A Delsarte–Yudin test of the axes through a cyclic code of length 6 and dimension 4 over GF(2) as a ground state of exp(−2r)/r on ℝP⁵

N = 8 undirected axes in ℝ⁶ act as classical particles. Two at an angle θ have the distance r = sin θ. The energy E sums exp(−2r)/r over all 28 pairs, and E₀ is its minimum. The candidate is the axes through the sequences of length 6 over GF(2) that obey the linear recurrence with characteristic polynomial z⁴ + z³ + z + 1, with each symbol replaced by ±1 and the whole vector normalized.

Bounds are rounded outwards (lower ones down, upper ones up). Unlike other decimals, differences from a bound (also as percentages) use its printed value.

Words that differ in w places have the inner product 1 − (1/3)w. The code is linear, and listing it gives each word's partners as 3 at w = 2, 8 at w = 3, 3 at w = 4, 1 at w = 6. Opposite points share an axis, so the counts at ± each inner product are added and halved.

Write exp(−2r)/r as f(t), with t = cos²θ. The zonal polynomials of ℝP⁵ are P₁ = (6t − 1)/5, P₂ = (80t² − 48t + 3)/35, P₃ = (112t³ − 120t² + 30t − 1)/21, … Decimals are calculated from unrounded values, and then rounded.
t | partners n | f | P₁ | P₂ | P₃
0 | 4 | 0.135335 | −1/5 | 3/35 | −1/21
1/9 | 3 | 0.16094 | −1/15 | −109/2835 | 733/15309
So E/N = ½ Σ n f = 0.51208. The candidate's structure factors S_k = 1 + Σ n P_k are S₁ = 0, S₂ = 232/189, S₃ = 4864/5103, so it's a 1-design. Any configuration's S_k are sums of squares, and for h = Σ c_k P_k,
2E/N = 8c₀ − h(1) + Σ n (f − h) + Σ_(k≥1) c_k S_k.
A bound needs h ≤ f and c₁, c₂, … ≥ 0.

Interpolating f at its own 0, 1/9, 1/9 gives Newton coefficients 0.135335, 0.230438, 0.277132, and h = 0.18593 + 0.304937 P₁ + 0.121245 P₂. It proves E₀/N ≥ 0.43766, and misses the candidate by (c₂S₂)/2 ≈ 0.0744.

With S₁ = 0 the 7 partners have the mean t = 1/21, so Jensen's inequality suggests a tangent there. At t = 1/21, f = 0.145525 and f′ = 0.22552, so the tangent is h = 0.172373 + 0.187933 P₁. The slack f − h = (t − 1/21)² f⁽²⁾(ξ)/2 is nonnegative, like every derivative of f. Hence E₀/N ≥ (8c₀ − h(1))/2 ≈ (8 × 0.172373 − 0.360306)/2, and
0.50933 ≤ E₀/N ≤ 0.51208.

These bounds differ by 0.00275, which is 1.4% of the 0.196 saved over random positions. Of the slack, 40.1% comes from t = 0 and 59.9% from t = 1/9. The candidate is not a ground state: numerical descent reaches a verified E/N ≤ 0.51033, which is below the candidate's E/N by 0.00175, or 64% of the gap. So 0.50933 ≤ E₀/N ≤ 0.51033.